The three lowest ³D levels of Fe²²⁺, by Lehmann's method

Fe²²⁺ has four electrons around a clamped point nucleus of charge Z = 26. In the continuum, H = Σᵢ(pᵢ²/2 − 26/rᵢ) + Σᵢ<ⱼ 1/rᵢⱼ hartree. The sector ³D has spin 1, L = 2 and even parity, with multiplets at E₁ ≤ E₂ ≤ …. Enclose E₁, E₂ and E₃.

Bounds and ranges are rounded outwards (lower ends down, upper ends up), with c and η rounded up. Gaps and the last table's ranges come from the printed numbers.

For a large nuclear charge Z, first-order perturbation theory gives:
order as Z → ∞ | configuration | energy | at Z = 26
1 | 98.2% 1s²2s3d and 1.8% 1s²2p3p | −(85/72)Z² + 1.3399Z | −763.22
2 | 98.2% 1s²2p3p and 1.8% 1s²2s3d | −(85/72)Z² + 1.3922Z | −761.86
3 | 99.7% 1s²2s4d, 0.3% 1s²2p4p and traces of others | −(37/32)Z² + 1.2043Z | −750.31
4 | 99.7% 1s²2p4p, 0.3% 1s²2s4d and traces of others | −(37/32)Z² + 1.2675Z | −748.67

Lehmann's method needs a proved count of the ³D levels below some ρ. Bazley's inequality 1/r₁₂ ≥ P(P r₁₂ P)⁻¹P gives solvable Hamiltonians below H, where P projects on pairs from a set of hydrogenic and compact Slater-type orbitals. All omitted orbitals of each l are lowered to the first of them (marked ≥) and feel no repulsion, so the lowest state that uses one is infinitely degenerate, and caps every bound.
orbitals | states | cap (core + omitted orbitals) | E₁ ≥ | E₂ ≥ | E₃ ≥ | E₄ ≥
no repulsion | – | – | −798.056 | −798.056 | −781.625 | −781.625
1s–2s, 2p–4p, 3d–4d, 4f | 1080 | ²S + ≥5d at −753.263 | −769.989 | −768.825 | −756.932 | −755.298
1s–2s, 2p–4p, 3d–4d, 4f + 5 compact | 6174 | ²S + ≥5d at −748.866 | −765.564 | −764.286 | −752.527 | −750.996
1s–2s, 2p–5p, 3d–4d, 4f–5f + 5 compact | 12673 | ²S + ≥5d at −748.865 | −765.546 | −764.184 | −752.521 | −750.793
1s–2s, 2p–5p, 3d–4d, 4f–5f + 9 compact | 34960 | ²S + ≥5d at −748.479 | −765.101 | −763.635 | −752.110 | −750.310
1s–2s, 2p–5p, 3d–4d, 4f–5f + 14 compact | 84187 | ²S + ≥5d at −748.230 | −764.776 | −763.360 | −751.821 | −750.069

From above, 500 Gaussians exp(−Σ aᵢⱼ rᵢ·rⱼ) times (uₓ + iu_y)(vₓ + iv_y), with u and v linear in the rᵢ, projected on ³D, give E₁ ≤ −764.0518, E₂ ≤ −762.7562 and E₃ ≤ −750.975. E₁ and E₂ are at least 0.69 apart; E₂ and E₃ are at least 10 apart; E₃ and E₄ are at least 0.90 apart. So exactly three levels lie below ρ = −750.069.

If (H − x)(H − ρ)/(H + c) is negative on a j-dimensional trial space, with H + c > 0, at least j levels lie between x and ρ. For normalized Ritz vectors ψᵢ with values Uᵢ, the inverse is needed only on Rᵢ = (H − Uᵢ)ψᵢ, and only from above (Goerisch). Split H into kinetic and potential energy, T + V. In this sector H ≥ −764.776, so a dilation gives 0.88T + V ≥ −764.776/0.88. Hence H + c ≥ 0.12(T + 400) for c = 918 ≥ 0.12 × 400 + 764.776/0.88. Heat kernels then give a matrix η ≥ ⟨Rᵢ,(T + 400)⁻¹Rⱼ⟩. As (ρ + c)/0.12 ≤ 1400, level i loses about 1400ηᵢᵢ/(ρ − Uᵢ) while that is well below the spacings. Otherwise a higher vector's loss can drag down the levels beneath it. The proved bounds solve the whole 3×3 problem, in ball arithmetic.
25 Gaussians (4.9 s): U = −762.798, −761.427, −749.969. The last isn't below ρ, so this count gives no lower bound.
70 Gaussians (26 s):
  U₁ = −763.933, ‖R₁‖² = 35300, η₁₁ = 0.0900, proved E₁ ≥ −841.3
  U₂ = −762.599, ‖R₂‖² = 35900, η₂₂ = 0.120, proved E₂ ≥ −775.0
  U₃ = −750.813, ‖R₃‖² = 35500, η₃₃ = 0.105, proved E₃ ≥ −772.2
200 Gaussians (140 s):
  U₁ = −764.043, ‖R₁‖² = 13000, η₁₁ = 0.00834, proved E₁ ≥ −767.63
  U₂ = −762.746, ‖R₂‖² = 11200, η₂₂ = 0.00966, proved E₂ ≥ −764.67
  U₃ = −750.962, ‖R₃‖² = 13900, η₃₃ = 0.0117, proved E₃ ≥ −763.9
500 Gaussians (990 s):
  U₁ = −764.0518, ‖R₁‖² = 3310, loss ≈ 1400 × 6.55×10⁻⁴/14.0 = 0.066, proved E₁ ≥ −764.1179
  U₂ = −762.7562, ‖R₂‖² = 4150, loss ≈ 1400 × 8.56×10⁻⁴/12.7 = 0.094, proved E₂ ≥ −762.8506
  U₃ = −750.975, ‖R₃‖² = 5040, loss ≈ 1400 × 0.00101/0.906 = 1.6, proved E₃ ≥ −752.51

Lower bounds with 500 Gaussians, and gaps relative to binding energies of about 29.7, 28.4 and 16.7:
method | E₁ | E₂ | E₃
comparison Hamiltonian | −764.776 (2.4%) | −763.360 (2.1%) | −751.821 (5.1%)
Lehmann without the weight 1/(H + c) | −6316 (19000%) | −1091 (1200%) | −1000 (1500%)
one vector, ρ = the next comparison level | −765.20 (3.9%) | −762.865 (0.38%) | −752.51 (9.2%)
one vector, ρ = the bound just proved for the level above | −764.735 (2.3%) | −762.872 (0.41%) | −752.51 (9.2%)
all three vectors together | −764.1179 (0.22%) | −762.8506 (0.33%) | −752.51 (9.2%)
For E₁, moving ρ from −763.360 to −750.069 by including the higher vectors narrows the gap by a factor of 17.

The ³D continuum starts at the lowest ²S level of Fe²³⁺, which a separate calculation puts in [−734.317, −734.315]. The best enclosures follow, with each binding energy also written as 264.5/ν². The last two columns are the trial states', and uncertified.
i | Eᵢ | Eᵢ − E₁ | binding | ν | ⟨Σrᵢ⟩ | repulsion
1 | [−764.1179, −764.0518] | 0 | [29.734, 29.803] | [2.9790, 2.9826] | 0.811 | 33.17
2 | [−762.8506, −762.7562] | [1.20, 1.37] | [28.439, 28.536] | [3.0445, 3.0497] | 0.853 | 34.39
3 | [−751.821, −750.975] | [12.23, 13.15] | [16.65, 17.51] | [3.886, 3.986] | 1.27 | 29.98